Ising network of five spins with a staggered mode

With Pauli matrices X, Y, Z, and no cut-off on the quanta, whose energy is the unit,
H = h + a†a + gV(a + a†), g = 0.4,
h = 0.5(Z₁ + Z₂ + Z₃ + Z₄ + Z₅) + 0.25(Z₁Z₂ + Z₂Z₃ + Z₂Z₄ + Z₂Z₅ + Z₃Z₄ + Z₃Z₅ + Z₄Z₅),
V = X₁ − X₂ + X₃ + X₄ + X₅.
Enclose the lowest energy E.

Bounds, which may include a small safety margin, are rounded outwards (lower ones down, upper ones up). Gaps come from the printed numbers.

h has the lowest level −1.750. With |A|² = A†A, dropping |a + gV|² leaves h − 0.16V² ≥ −4.405, where
V² = 5 − 2(X₁X₂ − X₁X₃ − X₁X₄ − X₁X₅ + X₂X₃ + X₂X₄ + X₂X₅ − X₃X₄ − X₃X₅ − X₄X₅).
The bound ignores the commutators
C = [h, V] = i(Y₁ − Y₂ + Y₃ + Y₄ + Y₅) + 0.5i(Y₁Z₂ − Z₁Y₂ − Y₂Z₃ + Z₂Y₃ − Y₂Z₄ + Z₂Y₄ − Y₂Z₅ + Z₂Y₅ + Y₃Z₄ + Z₃Y₄ + Y₃Z₅ + Z₃Y₅ + Y₄Z₅ + Z₄Y₅),
D = [V, C] = −2(Z₁ + Z₂ + Z₃ + Z₄ + Z₅) − 2(Y₁Y₂ + Z₁Z₂ + Y₂Y₃ + Z₂Z₃ + Y₂Y₄ + Z₂Z₄ + Y₂Y₅ + Z₂Z₅ − Y₃Y₄ + Z₃Z₄ − Y₃Y₅ + Z₃Z₅ − Y₄Y₅ + Z₄Z₅),
C†C = 8.5 + Z₁ + 4Z₂ + 3(Z₃ + Z₄ + Z₅) − 0.5(X₁X₂ − Z₁Z₃ − Z₁Z₄ − Z₁Z₅ + X₂X₃ + X₂X₄ + X₂X₅ − X₃X₄ − X₃X₅ − X₄X₅) − 2Y₁Y₂ + 2.5(Y₁Y₃ + Y₁Y₄ + Y₁Y₅) − 3(Y₂Y₃ + Y₂Y₄ + Y₂Y₅ − Y₃Y₄ − Y₃Y₅ − Y₄Y₅) + Z₂Z₃ + Z₂Z₄ + Z₂Z₅ + Z₃Z₄ + Z₃Z₅ + Z₄Z₅ − Y₁Y₂Z₃ − Z₁Y₂Y₃ − Y₁Y₂Z₄ − Z₁Y₂Y₄ − Y₁Y₂Z₅ − Z₁Y₂Y₅ + Y₁Y₃Z₄ + Y₁Z₃Y₄ + Y₁Y₃Z₅ + Y₁Z₃Y₅ + Y₁Y₄Z₅ + Y₁Z₄Y₅ + 2(Y₁Z₂Y₃ + Y₁Z₂Y₄ + Y₁Z₂Y₅ − Y₂Y₃Z₄ − Y₂Z₃Y₄ + Z₂Y₃Y₄ − Y₂Y₃Z₅ − Y₂Z₃Y₅ + Z₂Y₃Y₅ − Y₂Y₄Z₅ − Y₂Z₄Y₅ + Z₂Y₄Y₅ + Y₃Y₄Z₅ + Y₃Z₄Y₅ + Z₃Y₄Y₅) + 0.5(Y₁Z₂Y₃Z₄ + Y₁Z₂Z₃Y₄ − Z₁Y₂Y₃Z₄ − Z₁Y₂Z₃Y₄ + Y₁Z₂Y₃Z₅ + Y₁Z₂Z₃Y₅ − Z₁Y₂Y₃Z₅ − Z₁Y₂Z₃Y₅ + Y₁Z₂Y₄Z₅ + Y₁Z₂Z₄Y₅ − Z₁Y₂Y₄Z₅ − Z₁Y₂Z₄Y₅) − Y₂Y₃Z₄Z₅ − Y₂Z₃Y₄Z₅ − Y₂Z₃Z₄Y₅ + Z₂Y₃Y₄Z₅ + Z₂Y₃Z₄Y₅ + Z₂Z₃Y₄Y₅.

Eigenstates have ⟨[H, Va]⟩ = ⟨(C − V)a − gV²⟩ = 0. Adding cg times this and its adjoint turns the square into |a + g(1 − c)V − gcC|², and leaves h − g²[(1 + c²)V² − c(1 − c)D + c²C†C]. Its lowest level, a lower bound on E for any c, is at least −4.391 at c = 0.02, −4.387 at 0.03, −4.384 at 0.05, −4.400 at 0.1 and −4.447 at 0.15 (near the best of eleven values tried, 20 ms in all). For c = 0.05 the operator is
h − 0.1604V² + 0.0076D − 0.0004C†C.

The adiabatic bound works with the coordinate q = (a + a†)/2 instead. The zero-point energy of an oscillator of frequency κ gives a†a ≥ (1 − κ²)q² − (1 − κ)/2, and what is left can be minimized at each q. The lowest level of h + 0.8qV is concave in q, so it lies above its chords, and its slope is at most 4 in size. At q = 0, ±0.4, …, ±2.4 it is at least −1.751, −2.441, −3.789, −5.263, −6.784, −8.329, −9.888. With κ = 0.05 the worst piece is −0.604 − 3.8625q + 0.9975q² − 0.475, at q ≈ 1.936, so E ≥ −4.819. A finer and wider grid gives −4.817 at κ = 0.05, and a coherent state at q = 1.9 gives E ≤ −4.330.

Ritz gives −2.386 with 1 quantum, −3.034 with 2, −3.815 with 4, −4.295 with 8 and −4.3424495 with 16. From below, E ≥ x if every 32×32 pivot Fₙ = h + n − x − (n + 1)g²VFₙ₊₁⁻¹V is positive, where a completed square shows Fₙ ≥ n/2 for large n. With that and Ritz at 32 quanta, E is in [−4.3424560, −4.3424559] (0.1 s). Relative to the shift from h's level (≈ 2.59) the gaps are 2.4% (square), 1.6% (commutator) and 18% (adiabatic).

uncertified means | h | V² | D | C†C
lowest level at c = 0 | −0.66 | 23.39 | 5.10 | 8.45
at c = 0.05 | −0.68 | 23.22 | 3.76 | 9.82
Ritz state, with ⟨a†a⟩ ≈ 3.7 | −0.59 | 23.69 | 3.52 | 9.75

As g varies, with the lower bounds on the left:
g | square | commutator (c) | adiabatic (κ) | E | coherent state
0.1 | −1.805 | −1.795 (0.25) | −1.841 (0.82) | [−1.782, −1.781] | −1.749
0.2 | −2.055 | −2.021 (0.2) | −2.209 (0.35) | [−1.949, −1.948] | −1.805
0.3 | −2.872 | −2.846 (0.1) | −3.213 (0.1) | [−2.769, −2.768] | −2.742
0.4 | −4.405 | −4.384 (0.05) | −4.817 (0.05) | [−4.343, −4.342] | −4.330
0.6 | −9.224 | −9.207 (0.03) | −9.672 (0.05) | [−9.178, −9.177] | −9.173
0.8 | −16.137 | −16.125 (0.02) | −16.605 (0) | [−16.106, −16.105] | −16.104